A Delsarte–Yudin test of an extended cyclic code of length 64 and dimension 7 over GF(2) as a ground state of exp(−r²) on S⁶³

N = 128 classical particles lie on the unit sphere in ℝ⁶⁴, and r is the chord between two. The energy E sums exp(−r²) over all 8128 pairs, and E₀ is its minimum. The candidate is the sequences of length 63 over GF(2) that obey the linear recurrence with characteristic polynomial z⁷ + z⁵ + z³ + 1, each followed by its sum, with each symbol replaced by ±1 and the whole vector normalized.

Bounds are rounded outwards (lower ones down, upper ones up).

Words that differ in w places have the inner product 1 − (1/32)w. The code is linear, and listing it gives each word's partners as 126 at w = 32, 1 at w = 64.

With t = x·y = 1 − r²/2, a pair has f(t) = exp(2t − 2). The zonal polynomials of S⁶³ are P₁ = t, P₂ = (64t² − 1)/63, P₃ = (22t³ − t)/21, P₄ = (1496t⁴ − 132t² + 1)/1365, … Decimals are calculated from unrounded values, and then rounded.
t | partners n | f | P₂ | P₃ | P₄
−1 | 1 | 0.0183156389 | 1 | −1 | 1
0 | 126 | 0.135335283 | −1/63 | 0 | 1/1365
So E/N = ½ Σ n f = 8.535281. The candidate's structure factors S_k = 1 + Σ n P_k are S₁ = 0, S₂ = 0, S₃ = 0, S₄ = 136/65, so it's a 3-design. Any configuration's S_k are sums of squares, and for h = Σ c_k P_k,
2E/N = 128c₀ − h(1) + Σ n (f − h) + Σ_(k≥1) c_k S_k.
A bound needs h ≤ f and c₁, c₂, … ≥ 0.

Equality needs h to touch f at each of the candidate's values of t, tangentially except at −1. That takes degree 2, which the design's strength covers. The divided differences of f at −1, 0, 0 are
order 0: 0.0183156389, 0.135335283, 0.135335283
order 1: 0.117019644, 0.270670566
order 2: 0.153650922
Newton's products expand as
t + 1 = 1 + P₁
(t + 1)t = 1/64 + P₁ + (63/64) P₂
So h = 0.137736079 + 0.270670566 P₁ + 0.151250126 P₂. The slack f − h = (t + 1)t² f⁽³⁾(ξ)/6 is nonnegative, like every derivative of f.

Hence E₀/N ≥ (128c₀ − h(1))/2 ≈ (128 × 0.137736079 − 0.55965677)/2. Both slack sums vanish exactly on the candidate, so it is a ground state, and 8.535280 ≤ E₀/N ≤ 8.535281. Newton's products have no negative coefficient on P₁, P₂, …, so the proof works for every f with nonnegative derivatives: the candidate is universally optimal in Cohn and Kumar's sense.

Lower degrees give 8.459 (degree 1, contacts at −0.008).